The one-dimensional exponential model of [He–H–Li–H]³⁺

Four electrons on a continuous line repel by w(r) = exp(−r/3), in atomic units. Fixed nuclei of charges 2, 1, 3 and 1 at x = −2.25, −0.75, 0.75 and 2.25 attract each with v(x) = −2 exp(−|x + 2.25|/3) − exp(−|x + 0.75|/3) − 3 exp(−|x − 0.75|/3) − exp(−|x − 2.25|/3). E is the lowest singlet, and E′ the lowest triplet. Nuclear repulsion is not included.

Bounds, including those on v and orbital energies, are rounded outwards (lower ones down, upper ones up). Gaps come from the printed numbers.

Cutting the line at ±9 with Neumann conditions can only lower E, and v ≥ −0.415 outside. With one, two, three or four electrons out there, their repulsion dropped and the rest bounded as below, the energy is at least −10.545 − 0.415 = −10.960, −7.936 − 2 × 0.415 = −8.766, −4.330 − 3 × 0.415 = −5.575 or −4 × 0.415 = −1.660. So a lower bound for |x| < 9 holds on the whole line, up to −10.960.

At the nuclei, v(−2.25) = −2 − exp(−0.5) − 3 exp(−1) − exp(−1.5) = −3.933, v(−0.75) = −2 exp(−0.5) − 1 − 3 exp(−0.5) − exp(−1) = −4.401, v(0.75) = −2 exp(−1) − exp(−0.5) − 3 − exp(−0.5) = −4.949 and v(2.25) = −2 exp(−1.5) − exp(−1) − 3 exp(−0.5) − 1 = −3.634. Inside the cuts, orbitals 1 to 4 have energies of at least −4.330, −3.685, −3.092, −2.537. Dropping w gives E ≥ −2 × 4.330 − 2 × 3.685 = −16.030.

A preliminary trial state gives E ≤ −12.58. Bazley's inequality w ≥ P[P(w + c)⁻¹P]⁻¹P − c holds for any projection P and shift c > 0. If P keeps the orbital products with energy under the cutoff −12.58 + 6c, all others stay at or above −12.58, and a finite matrix gives the bound. Projected singly, the pairs in the orbitals (1,1,2,2), even or odd under exchange, would trade means for harmonic means:
pair | number | ⟨w⟩ | 1/⟨1/(w + 0.02)⟩ − 0.02
(1,1) even | 1 | 0.745 | 0.702
(1,2) odd | 3 | 0.614 − 0.091 ≈ 0.523 | 0.482
(1,2) even | 1 | 0.614 + 0.091 ≈ 0.705 | 0.647
(2,2) even | 1 | 0.614 | 0.514
First order is about −16.030 + 0.745 + 3 × 0.523 + 0.705 + 0.614 ≈ −12.397. The cutoff −12.46 keeps 41 singlets and gives −12.591. The best trial state's main configurations in the first eight orbitals have these uncertified weights.
orbitals | energy | in that matrix's lowest state | in the best trial state
(1,1,2,2) | −2 × 4.330 − 2 × 3.685 = −16.030 | 0.8310 | 0.8284
(1,1,2,4) | −2 × 4.330 − 3.685 − 2.537 = −14.882 | 0.0795 | 0.0810
(1,2,2,3) | −4.330 − 2 × 3.685 − 3.092 = −14.792 | 0.0581 | 0.0581
(1,1,2,3) | −2 × 4.330 − 3.685 − 3.092 = −15.437 | 0.0177 | 0.0176
(1,1,3,3) | −2 × 4.330 − 2 × 3.092 = −14.844 | 0.0086 | 0.0089
(1,2,3,3) | −4.330 − 3.685 − 2 × 3.092 = −14.199 | 0.0009 | 0.0010
(1,2,3,4) | −4.330 − 3.685 − 3.092 − 2.537 = −13.644 | 0.0009 | 0.0010
all others | – | 0.0033 | 0.0040

Rayleigh–Ritz with walls at ±9 gives upper bounds, and gaps are relative to w's effect, 3.45.
c | cutoff | Neumann states | lower | upper | gap | time
0.02 | −12.46 | 41 | −12.591 | −12.580 | 0.32% | 50 ms
0.2 | −11.38 | 103 | −12.5856 | −12.5813 | 0.12% | 60 ms
0.5 | −9.58 | 337 | −12.5834 | −12.5816 | 0.052% | 0.14 s
1 | −6.58 | 1499 | −12.58241 | −12.58175 | 0.019% | 1.5 s
So −12.58241 ≤ E ≤ −12.58175. Removing electrons in turn (the least spin is lowest, by Lieb–Mattis) leaves [He–H–Li–H]⁴⁺ in [−10.54466, −10.54434], costing 2.03709 to 2.03807, then [He–H–Li–H]⁵⁺ in [−7.93509, −7.93507], costing 2.60925 to 2.60959, then [He–H–Li–H]⁶⁺ in [−4.32901, −4.32900], costing 3.60606 to 3.60609.

The same method encloses the other state.
state | bound without w (inside the cuts) | main orbitals and weight | lower | upper | minus E
lowest triplet | −15.437 | (1,1,2,3), 85% | −12.20867 | −12.20773 | [0.37308, 0.37468]

Moving the four nuclei gives:
spacings | nuclear repulsion | that plus E | E′ − E
0.5, 0.5, 0.5 | 8w(0.5) + 7w(1) + 2w(1.5) = 13.0006 | [−2.0502, −2.0483] | [0.5998, 0.6033]
1, 1, 1 | 8w(1) + 7w(2) + 2w(3) = 10.0619 | [−3.8416, −3.8401] | [0.5277, 0.5305]
1.5, 1.5, 1.5 | 8w(1.5) + 7w(3) + 2w(4.5) = 7.873662 | [−4.70875, −4.70808] | [0.37308, 0.37468]
2, 2, 2 | 8w(2) + 7w(4) + 2w(6) = 6.2232 | [−5.1409, −5.1394] | [0.2391, 0.2431]
3, 3, 3 | 8w(3) + 7w(6) + 2w(9) = 3.9900 | [−5.5066, −5.5042] | [0.0825, 0.0871]
The total falls at each step outwards.